Extended Bose–Hubbard model on the plane of coupled ladders at fixed chemical potential: moment bootstrap

Each site of the infinite plane of coupled ladders (a square lattice whose horizontal bonds are, column by column, rungs and links) holds any number of bosons, n = b†b. A site has 2 leg bonds, 1 rung bond and 1 link bond.
H = −Σ_leg (b_i†b_j + h.c.) − 3 Σ_rung (b_i†b_j + h.c.) − ½ Σ_link (b_i†b_j + h.c.) + (1/3) Σ_leg n_i n_j + Σ_rung n_i n_j + (1/6) Σ_link n_i n_j + 3 Σ n_i(n_i − 1) − (9/2) Σ n_i.
Bound e, the lowest energy per site over all particle numbers.

Bounds and proved ranges are rounded outwards (lower ends down, upper ends up). Gaps come from the rounded bounds.

For a first lower bound, dropping (b_i − b_j)†(b_i − b_j) ≥ 0 and n_i n_j ≥ 0 from every bond leaves 3n(n − 1) − 10n on each site. For n = 0, 1, 2, … this convex function starts 0, −10, −14, −12, −4, so e ≥ −14.

Trial states give the upper bounds −7.731 from a mean-field product with ⟨n⟩ = 1.48 and |⟨b⟩| = 1.15; −8.017 from a product of clusters of 4 sites.

The bootstrap works with the moments of a large periodic lattice's ground state, which stays a ground state when averaged over the space group, complex conjugation and the global phase. Let 1 be a neighbour of site 0 across a leg bond, 2 be a neighbour across a rung bond and 3 be a neighbour across a link bond, and average over the choices. Then
e = −(9/2)⟨n⟩ + 3⟨b†²b²⟩ − 2⟨b₀†b₁⟩ − 3⟨b₀†b₂⟩ − ½⟨b₀†b₃⟩ + (1/3)⟨n₀n₁⟩ + ½⟨n₀n₂⟩ + (1/12)⟨n₀n₃⟩.
Minimizing this under constraints that the ground state obeys gives a lower bound. For any operators O, the matrix ⟨O†O′⟩ is positive (positivity), and ⟨[H, O]⟩ = 0 (stationarity). As no O can lower the energy, the matrix G(O, O′) = ½⟨O†[H, O′] + O′†[H, O]⟩ is positive too (stability). For example,
G(b, b) = (9/2)⟨n⟩ − 6⟨b†²b²⟩ + 2⟨b₀†b₁⟩ + 3⟨b₀†b₂⟩ + ½⟨b₀†b₃⟩ − (2/3)⟨n₀n₁⟩ − ⟨n₀n₂⟩ − (1/6)⟨n₀n₃⟩
G(b†, b†) = −9/2 + (28/3)⟨n⟩ + 6⟨b†²b²⟩ − 2⟨b₀†b₁⟩ − 3⟨b₀†b₂⟩ − ½⟨b₀†b₃⟩ + (2/3)⟨n₀n₁⟩ + ⟨n₀n₂⟩ + (1/6)⟨n₀n₃⟩
G(n, n) = 2⟨b₀†b₁⟩ + 3⟨b₀†b₂⟩ + ½⟨b₀†b₃⟩
G(b², b²) = 3⟨b†²b²⟩ − 12⟨b†³b³⟩ + 4⟨b₀†²b₀b₁⟩ + 6⟨b₀†²b₀b₂⟩ + ⟨b₀†²b₀b₃⟩ − (4/3)⟨b₀†²b₁†b₀²b₁⟩ − 2⟨b₀†²b₂†b₀²b₂⟩ − (1/3)⟨b₀†²b₃†b₀²b₃⟩
G(b†b², b†b²) = −(3/2)⟨b†²b²⟩ − (27/2)⟨b†³b³⟩ − 6⟨b†⁴b⁴⟩ + 4⟨b₀†²b₀b₁⟩ + 6⟨b₀†²b₀b₂⟩ + ⟨b₀†²b₀b₃⟩ − (2/3)⟨b₀†²b₁†b₀²b₁⟩ − ⟨b₀†²b₂†b₀²b₂⟩ − (1/6)⟨b₀†²b₃†b₀²b₃⟩ + 2⟨b₀†³b₀²b₁⟩ + 3⟨b₀†³b₀²b₂⟩ + ½⟨b₀†³b₀²b₃⟩ − (2/3)⟨b₀†³b₁†b₀³b₁⟩ − ⟨b₀†³b₂†b₀³b₂⟩ − (1/6)⟨b₀†³b₃†b₀³b₃⟩
G(b†², b†²) = −6 + (202/3)⟨n⟩ + 69⟨b†²b²⟩ + 12⟨b†³b³⟩ − 8⟨b₀†b₁⟩ − 12⟨b₀†b₂⟩ − 2⟨b₀†b₃⟩ + (16/3)⟨n₀n₁⟩ + 8⟨n₀n₂⟩ + (4/3)⟨n₀n₃⟩ − 4⟨b₀†²b₀b₁⟩ − 6⟨b₀†²b₀b₂⟩ − ⟨b₀†²b₀b₃⟩ + (4/3)⟨b₀†²b₁†b₀²b₁⟩ + 2⟨b₀†²b₂†b₀²b₂⟩ + (1/3)⟨b₀†²b₃†b₀²b₃⟩
G(b, b†b²) = −(3/2)⟨b†²b²⟩ − 6⟨b†³b³⟩ + 2⟨b₀†²b₀b₁⟩ + 3⟨b₀†²b₀b₂⟩ + ½⟨b₀†²b₀b₃⟩ − (2/3)⟨b₀†²b₁†b₀²b₁⟩ − ⟨b₀†²b₂†b₀²b₂⟩ − (1/6)⟨b₀†²b₃†b₀²b₃⟩

The first rung is positivity for the operators 1, b₀², b₀³, and b, b† and n on site 0 and its 4 neighbours. Later rungs add stationarity and stability, which grow with the moments in use, and these groups of operators with their adjoints (not counting any that the first rung has):
hops (8 operators): b_i†b_j, n_j on bonds at site 0
far (40 operators): b within three steps
two-step (28 operators): b_i†b_k for two-step paths that contain site 0
cubics (42 operators): b_i, n_i b_i, n_i b_j, b_i†b_j² on the hops' bonds
pairs (17 operators): b_i², b_i b_j there
quartics (25 operators): b_i†²b_i², b_i†²b_i b_j, n_i n_j there
integers: ⟨O†(n₀ − m)(n₀ − m − 1)O′⟩ is positive, for m = 0…3 and O of degree 2 or less
Each dual certificate is checked in interval arithmetic. Its residual is controlled by a priori bounds ⟨b†ᵏbᵏ⟩ ≤ 2.7, 4.5, 6.3, 9.0, … for k = 1, 2, …, which follow from G(bᵏ, bᵏ) ≥ 0.

Each row keeps the earlier constraints. Where there was a choice, the first column shows the gap that each candidate would leave, and the best was taken. Gaps to −8.017 are relative to the size of the best trial state's hopping energy, which is 7.49.
gap if added | added | moments | largest matrix | e ≥ | gap | seconds (other candidates excluded)
– | first rung | 17 | 6 | −10.788 | 37% | 0.03
– | stationarity and stability | 53 | 6 | −10.788 | 37% | 0.04
hops 8.7%, far 37%, two-step 18%, cubics 16%, pairs 37%, quartics 33%, integers 32% | hops | 234 | 14 | −8.672 | 8.7% | 0.1
far 8.7%, two-step 5.9%, cubics 6.1%, pairs 7.0%, quartics 5.7%, integers 8.7% | quartics | 502 | 39 | −8.444 | 5.7% | 0.5
far 5.7%, two-step 3.8%, cubics 5.3%, pairs 5.7%, integers 5.6% | two-step | 651 | 67 | −8.300 | 3.8% | 0.9
far 3.6%, cubics 3.4%, pairs 3.7%, integers 3.8% | cubics | 1524 | 67 | −8.271 | 3.4% | 6
far 2.5%, pairs 3.4%, integers 3.4% | far | 3097 | 67 | −8.204 | 2.5% | 28
pairs 2.5%, integers 2.5% | integers | 3122 | 67 | −8.203 | 2.5% | 34
– | pairs | 3122 | 67 | −8.203 | 2.5% | 34
The last rung has 230 stationarity equations. Its gap is 4.4% without stability, 3.5% without cubics, 3.4% without far, 3.4% without two-step, 3.3% without hops, 3.1% without quartics and still 2.5% without any one of stationarity, integers or pairs.

Some optimal moments of the first and last rungs follow. They are uncertified, and quantities at an optimum use their unrounded values. Extremizing a moment on the last rung, with the energy held below the best trial state's, proves a range for it. A dash marks a first-rung moment that isn't in e, or a range that wasn't calculated.
moment | first rung | last rung | proved range
⟨n⟩ | 1.66 | 1.51 | 1.40 to 1.60
⟨b†²b²⟩ | 1.09 | 1.42 | 1.17 to 1.62
⟨b₀†b₁⟩ | 1.66 | 1.33 | 1.13 to 1.42
⟨b₀†b₂⟩ | 1.660 | 1.429 | –
⟨b₀†b₃⟩ | 1.660 | 1.286 | –
⟨n₀n₁⟩ | 2.754 | 2.175 | –
⟨b†³b³⟩ | – | 0.767 | –
At the last optimum, G(b, b†b²)² ≤ G(b, b) G(b†b², b†b²) reads 1.11² ≤ 2.03 × 4.84. The density is strictly between 1 and 2, which excludes a Mott insulator of integer filling. In all, −8.203 ≤ e ≤ −8.017. Fitted to the last rung's moments, the operator A ≈ b₀ + 0.37n₀b₀ − 0.14 Σ_leg b_j − 1.01 Σ_rung b_j − 0.14 Σ_link b_j + 0.0068n₀ Σ_leg b_j + 0.063n₀ Σ_rung b_j + 0.0014n₀ Σ_link b_j + 0.061 Σ_leg n_j b_j − 0.2 Σ_rung n_j b_j − 0.015 Σ_link n_j b_j has ⟨A†A⟩ = 0.0020 before rounding, against 1.5 for its first term alone, so its square is a nearly tight constraint.

With stationarity, stability, hops, quartics and two-step added, at other chemical potentials:
coefficient of Σ n | e ≥ | trial state's e | ⟨n⟩
−3/2 | −4.37 | −4.12 | 0.86 to 1.24
−3 | −6.19 | −5.92 | 1.06 to 1.44
−6 | −10.72 | −10.41 | 1.47 to 1.84
−15/2 | −13.44 | −13.10 | 1.67 to 2.04